A band-filling lower bound for the Kondo lattice model on the triangular lattice at n = 5/8

Spin-½ electrons move on an infinite two-dimensional lattice. Each site i also has a localized spin ½, labelled i′. The bond vectors, in the lattice basis, are (1,0), (0,1), (1,1). Each site has six bonds.

  H = −Σ_bonds t T_ij + Σ_sites J_K S_i·S_i′,

with T_ij = Σ_σ (c†_iσ c_jσ + h.c.), n_i = n_i↑ + n_i↓ and S_i the spin at i. Here t = 1 and J_K = 4. There are n = 5/8 electrons per site, and e is the ground-state energy per site. How well does Pauli's principle for composite fermions bound e?

Bounds are rounded outwards (lower ones down, upper ones up). Gaps and percentages come from the printed numbers.

All sites are equivalent, so a ground state averaged over lattice symmetries and spin rotations has ⟨n_iσ⟩ = 5/16. Let F_i = (S_i′·σ)c_i, with σ the Pauli matrices, and y = S_i·S_i′. Summed over spin, c†F = 2y and F†F = (3/4)n_i − 2y. The mean anticommutators are 1 for c and 3/4 − 2⟨y⟩ for F, with no cross term, and ⟨y⟩ ≥ −15/32 makes the latter at most 27/16. For any μ and λ, H − (μ − 3λ/4)N is a quadratic form in (c, F), and each level ε of the hopping matrix gives it the block [[ε − μ, 1 + λ/2], [1 + λ/2, λ]]. Since 0 ≤ A†A ≤ {A, A†} for any sum A of these operators, the matching block of occupations lies between 0 and diag(1, 27/16). Its least energy f is the sum of the negative eigenvalues of that diagonal matrix times the form's block. They solve E² − τE + D = 0, with τ the product's trace and D its determinant. With both spins,
  e ≥ 0.625μ − (15/32)λ + 2 avg f(ε),
where avg is the mean over the levels.

The band is ε = −2 cos k₁ − 2 cos k₂ − 2 cos(k₁ + k₂). Let w sum the products of t over the walks of j steps from the origin to each site. By j:
    1: 1 on (−1,−1), (−1,0), (0,−1), (0,1), (1,0), (1,1). Σw² = 6.
    2: 6 on (0,0); 2 on (−2,−1), (−1,−2), (−1,−1), (−1,0), (−1,1), (0,−1), (0,1), (1,−1), (1,0), (1,1), (1,2), (2,1); 1 on (−2,−2), (−2,0), (0,−2), (0,2), (2,0), (2,2). Σw² = 90.
    3: 15 on 6 sites; 12 on (0,0); 6 on 12 sites; 3 on 12 sites; 1 on 6 sites. Σw² = 2040.
    4: 90 on (0,0); 60 on 6 sites; 48 on 6 sites; 34 on 6 sites; 16 on 12 sites; 12 on 6 sites; 6 on 6 sites; 4 on 12 sites; 1 on 6 sites. Σw² = 54810.
    5: 360 on (0,0); 340 on 6 sites; 220 on 6 sites; 200 on 6 sites; 120 on 12 sites; 75 on 6 sites; 40 on 6 sites; 35 on 12 sites; 20 on 6 sites; 10 on 12 sites; 5 on 12 sites; 1 on 6 sites. Σw² = 1588356.
    6: 2040 on (0,0); 1680 on 6 sites; 1320 on 6 sites; 1095 on 6 sites; 690 on 12 sites; 530 on 6 sites; 330 on 6 sites; 270 on 12 sites; 156 on 6 sites; 90 on 12 sites; 66 on 12 sites; 30 on 6 sites; 20 on 6 sites; 15 on 12 sites; 6 on 12 sites; 1 on 6 sites. Σw² = 47977776.
The moment M_j = avg ε^j is (−1)^j w at the start, and M_2j = Σw². These and longer walks give M_1 = 0, M_2 = 6, M_3 = −12, M_4 = 90, M_5 = −360, M_6 = 2040, M_7 = −10080 and M_8 = 54810.

A site's |t| add up to 6, so x = ε/6 lies in [−1, 1], and any polynomial p(x) ≤ f there gives a bound. It suffices that p ≤ 0, p ≤ τ and p² − τp + D ≥ 0, which exact root isolation confirms. The mean of x^j is M_j/6^j.
  μ = −2, λ = 0.4: τ = ε + 2.675, D = 0.675ε − 1.08, p = −2.5x² + 1.896x − 0.36, and −1.4375 + 2(−0.36 − 2.5 × 1/6) gives e ≥ −2.9909.
  μ = −2, λ = 0.4: τ = ε + 2.675, D = 0.675ε − 1.08, p = 0.629x⁴ + 0.257x³ − 2.626x² + 1.861x − 0.358, and −1.4375 + 2(−0.358 − 2.626 × 1/6 + 0.257 × (−1/18) + 0.629 × 5/72) gives e ≥ −2.9701.
  μ = −1.9, λ = 0.4: τ = ε + 2.575, D = 0.675ε − 1.1475, p = −1.208x⁶ − 2.084x⁵ + 0.045x⁴ + 0.693x³ − 2.492x² + 1.917x − 0.388, and −1.375 + 2(−0.388 − 2.492 × 1/6 + 0.693 × (−1/18) + 0.045 × 5/72 − 2.084 × (−5/108) − 1.208 × 85/1944) gives e ≥ −2.9651.
For the last, with each entry rounded from its exact value:
ε | τ | D | roots | f | p
−6 | −3.425 | −5.198 | −4.564, 1.139 | −4.564 | −4.569
−4.5 | −1.925 | −4.185 | −3.223, 1.298 | −3.223 | −3.226
−3 | −0.425 | −3.173 | −2.006, 1.581 | −2.006 | −2.007
−1.5 | 1.075 | −2.160 | −1.027, 2.102 | −1.027 | −1.032
0 | 2.575 | −1.148 | −0.387, 2.962 | −0.387 | −0.388
1.5 | 4.075 | −0.135 | −0.033, 4.108 | −0.033 | −0.056
3 | 5.575 | 0.878 | 0.162, 5.413 | 0 | −0.047
4.5 | 7.075 | 1.890 | 0.278, 6.797 | 0 | −0.755
6 | 8.575 | 2.903 | 0.353, 8.222 | 0 | −3.517

Upper bounds come from trial states. Uncorrelated sites, filled at random so as to minimize just the on-site terms, have energy −1.875. A Fermi sea among frozen local spins (hardly any net spin) gives e ≤ −2.1518. Separate strips holding 2/3 of the bonds, in matrix-product states of bond dimension 120, give e ≤ −2.5275. A gap is the distance from a lower bound to −2.5275, relative to the energy −1.875 + 2.5275 = 0.6525 gained over the uncorrelated sites.

Higher degrees use longer walks:
highest degree allowed | μ | λ | lower bound | gap | seconds
2 | −2 | 0.4 | −2.9909 | 71% | 0.3
4 | −2 | 0.4 | −2.9701 | 68% | 0.2
6 | −1.9 | 0.4 | −2.9651 | 67% | 0.2
8 | −1.94 | 0.36 | −2.9596 | 66% | 0.2
12 | −1.95 | 0.38 | −2.9543 | 65% | 0.4
16 | −1.94 | 0.38 | −2.9520 | 65% | 0.7
24 | −1.95 | 0.38 | −2.9511 | 65% | 2

Bounding the two parts of H separately gives −2.0004 for the free band (at degree 24) and −1.875 for the on-site term, or −3.8754 together, a gap of 207%. The table's last row closes 69% of that. With λ = 0, which leaves out the identity for F†F, degree 24 gives −3.2275 in place of −2.9511.

Anderson's bound instead spreads one cell of H − μN over equivalent terms of an operator h on the sites 00 01 10 11, numbered from 1, and takes its lowest level over all particle numbers. Sites are named by position, so 10 is the site at (1,0). The best weights, at μ = −2.16, round to
  h = −2.52(T_12 + T_13 + T_24 + T_34)/4 − 0.48 T_14 + 2.43(S_1·S_1′ + S_4·S_4′)/2 + 1.57(S_2·S_2′ + S_3·S_3′)/2 + 1.29(n_1 + n_4)/2 + 0.87(n_2 + n_3)/2.
With 0, 1, 2, … electrons the lowest levels are about 0.00, −1.48, −2.265, −2.266, −1.98, −1.03, 0.18, 2.19, 4.32. The proved minimum gives e ≥ −2.2659 − 2.16 × 0.625 = −3.6159. A separate certificate, not shown, has less rounded coefficients, and its own minimum over all particle numbers gives −3.6154.
Below, J_K varies, and new upper bounds are from mean-field states or uncorrelated sites.
J_K | separate parts | degree 24 | cluster | upper bound
1 | −2.4691 | −2.0923 | −3.0477 | −2.0026
2 | −2.9379 | −2.3115 | −3.1854 | −2.0364
4 | −3.8754 | −2.9511 | −3.6154 | −2.5275
8 | −5.7504 | −4.5809 | −4.9003 | −3.7500
16 | −9.5004 | −8.1923 | −8.3637 | −7.5000
The cluster never beats the degree-24 bound here.

Result: −2.9511 ≤ e ≤ −2.5275, a gap of 65%. The lower bound comes from band filling at degree 24, by a separate certificate that is not shown. The best mean-field energy found, −2.1518, is too high by 0.3757 to 0.7993.